Temple's bound for an excited level of the bare nuclei of PH₂ with one electron, PH₂¹⁶⁺

Nuclei 1–3, of charges 1, 15, 1, are fixed in the xy plane with R₁₂ = 2.7, R₂₃ = 2.7 and an angle of 92° at 2, which the x axis bisects. An electron in ℝ³, at distances r₁, r₂, r₃ from them, has H = −½Δ − 1/r₁ − 15/r₂ − 1/r₃ in atomic units. We enclose the lowest level E that transforms like y under C₂v, about the centroid, from a trial function's mean ⟨H⟩ and variance σ².

Bounds are rounded outwards (lower ones down, upper ones up), and gaps come from the printed numbers. Each basis's ⟨H⟩ and Eckart's numerator are rounded up, and ρ and Eckart's denominator down.

The point group C₂v makes the sites within {1,3} equivalent. The distances, which the sums use unrounded, are
site | to 1 | to 2 | to 3 | others' charge/distance, summed
1 | 0 | 2.7 | 3.88 | 5.81
2 | 2.7 | 0 | 2.7 | 0.741

All trial functions below have E's symmetry. If ρ is at most the next level of that symmetry, then ⟨(H−E)(H−ρ)⟩ ≥ 0, so E ≥ ⟨H⟩ − σ²/(ρ − ⟨H⟩) once ⟨H⟩ < ρ. Birman–Schwinger with N Sturmian shells on each of the 3 sites and a bounded tail certifies these floors under the first three such levels:
N | lowest | second | third | time
2 | −33.4 | −20.1 | −17.1 | 10 ms
4 | −31.3 | −14.6 | −14.6 | 8 ms
6 | −30.4 | −14.0 | −14.0 | 20 ms
8 | −29.9 | −13.8 | −13.7 | 40 ms
12 | −29.4 | −13.6 | −13.4 | 0.3 s
17 | −29.05 | −13.41 | −13.26 | 3.2 s
So take ρ = −13.5.

Now give each site Gaussians with exponents 0.5×2.5ʲ, j = 0–32 for s, 0–16 for p, 0–7 for d and 2–5 for f, and keep their combinations of that symmetry; the interval integrals take 1.4 s. Temple uses the Ritz vector, and Lehmann's bound is Temple's maximized over the basis, which grows in j or in angular momentum, whichever gives the smaller σ². The split is the percentage of σ² within 0.015 of a site, from 0.015 to 0.15, and beyond 0.15 (uncertified).
basis | size | ⟨H⟩ | σ² ≤ | split | Temple | Lehmann | its gap/(−E)
s, j≤4 | 5 | −6.144 | 2.39 | 3/4/93 | none | none | –
s, j≤7 | 8 | −6.144 | 2.27 | 2/1/97 | none | none | –
s, j≤11 | 12 | −6.144 | 2.22 | 1/<1/99 | none | none | –
sp, j≤11 | 48 | −28.86677 | 0.0920 | 44/2/54 | −28.8728 | −28.8724 | 0.020%
sp, j≤16 | 68 | −28.86677 | 0.0525 | 1/4/95 | −28.8702 | −28.8700 | 0.011%
spd, j≤16 | 100 | −28.86684 | 0.0517 | 1/4/95 | −28.8703 | −28.8700 | 0.011%
spdf, j≤16 | 124 | −28.86684 | 0.0517 | 1/4/95 | −28.8703 | −28.8700 | 0.011%
spdf, j≤21 | 129 | −28.86684 | 0.0517 | 1/4/95 | −28.8703 | −28.8700 | 0.011%
spdf, j≤26 | 134 | −28.86684 | 0.0517 | 1/4/95 | −28.8703 | −28.8700 | 0.011%
spdf, j≤32 | 140 | −28.86684 | 0.0517 | 1/4/95 | −28.8703 | −28.8700 | 0.011%
In the last row Temple's bound is 0.0517/15.4 ≈ 0.0034 under ⟨H⟩, and beats the Sturmian floor −29.05.

Leaving out some of the 140 functions moves the two unrounded bounds as follows:
left out | ⟨H⟩ rises by | Lehmann falls by
j>11 | 2.3×10⁻⁷ | 0.0024
exponents up to 1.25 | 0.00028 | 4.7×10⁻⁵
p | 16 | no bound is left
d | 7.6×10⁻⁵ | 1.8×10⁻⁵
f | 8.9×10⁻⁷ | 4.0×10⁻⁷
those on {1,3} | 2.3×10⁻⁵ | 1.1×10⁻⁵
those on {2} | 20 | no bound is left

With ρ = −20.1 from N = 2, Temple's last gap would be 0.0059 in place of 0.0034. Lehmann's method with two levels under ρ = −13.3 gives E ≥ −28.8705, no gain. Its floor for the second level of this symmetry is no better than the Sturmian one, which, with the second Ritz value, puts that level in [−13.410, −13.310], which is [15.45, 15.56] above E. By Eckart's inequality, at most (⟨H⟩ − E)/(ρ − E) ≤ 0.0032/15.3 ≤ 0.00021 of the last Ritz vector's squared norm lies outside the true state. Altogether −28.87 ≤ E ≤ −28.86684.